The band edge of a layered potential

A particle on the line has H = −d²/dx² + V (ħ²/2m = 1). V is periodic, and each period has layers of widths w = (1/4, 1, 1) and heights h = (0, 2, 8). Enclose the bottom E₀ of the spectrum.

Bounds are rounded outwards (lower ones down, upper ones up), the free gap is rounded down, and the rank-one test's sum is rounded up. Percentages come from the rounded numbers as printed.

The bottom belongs to a periodic function, and H ≥ V + W′ − W² for any W. The mean of V is μ = (2 + 8)/(9/4) = 40/9, an upper bound. With W′ = μ − V, W passes the interfaces at 0, 10/9, 32/9, 0 plus a constant, so centring it gives E₀ ≥ 40/9 − (16/9)² = 104/81 > 1.283.

On one period −d²/dx² ≥ Δ(1 − |1⟩⟨1|), with Δ ≤ 4π²/(Σw)², the free gap, and |1⟩ the normalized constant. By Cauchy–Schwarz, H ≥ E if E < Δ and Σw/(h + Δ − E) ≤ Σw/Δ. Here 64π²/81 > 15/2 = Δ, and E = 16/5 passes the rank-one test: 5/86 + 10/63 + 10/123 ≤ 0.2982 ≤ 3/10. So E₀ ≥ 16/5 = 3.2.

For an upper bound let g be periodic with mean zero and g″ = V − μ, so that ∫Vg = −∫g′². At depth t in each layer, the first-order correction is
  g = −1/216 + 17t/9 − 20t²/9: ∫g′² = 457/972, ∫g² = 679/62208
  g = 71/216 + 7t/9 − 11t²/9: ∫g′² = 169/243, ∫g² = 9407/77760
  g = −25/216 − 5t/3 + 16t²/9: ∫g′² = 259/243, ∫g² = 11327/77760
In all ∫g′² = 241/108, ∫g² = 28777/103680 and ∫(V − μ)g² = 1013/5832. So 1 + (4/5)g gives E₀ ≤ 40/9 + (−482/225 + 2026/18225)/(9/4 + 28777/162000) < 3.608.

So 3.200 ≤ E₀ ≤ 3.608, a gap of 48% of the depth below V's mean (0.842). Numerically (uncertified) E₀ ≈ 3.6021. On the same scale the lower bounds 1.283 and 3.200 miss it by 275% and 48%, and the upper bounds 4.445 and 3.608 by 100% and 0.70%.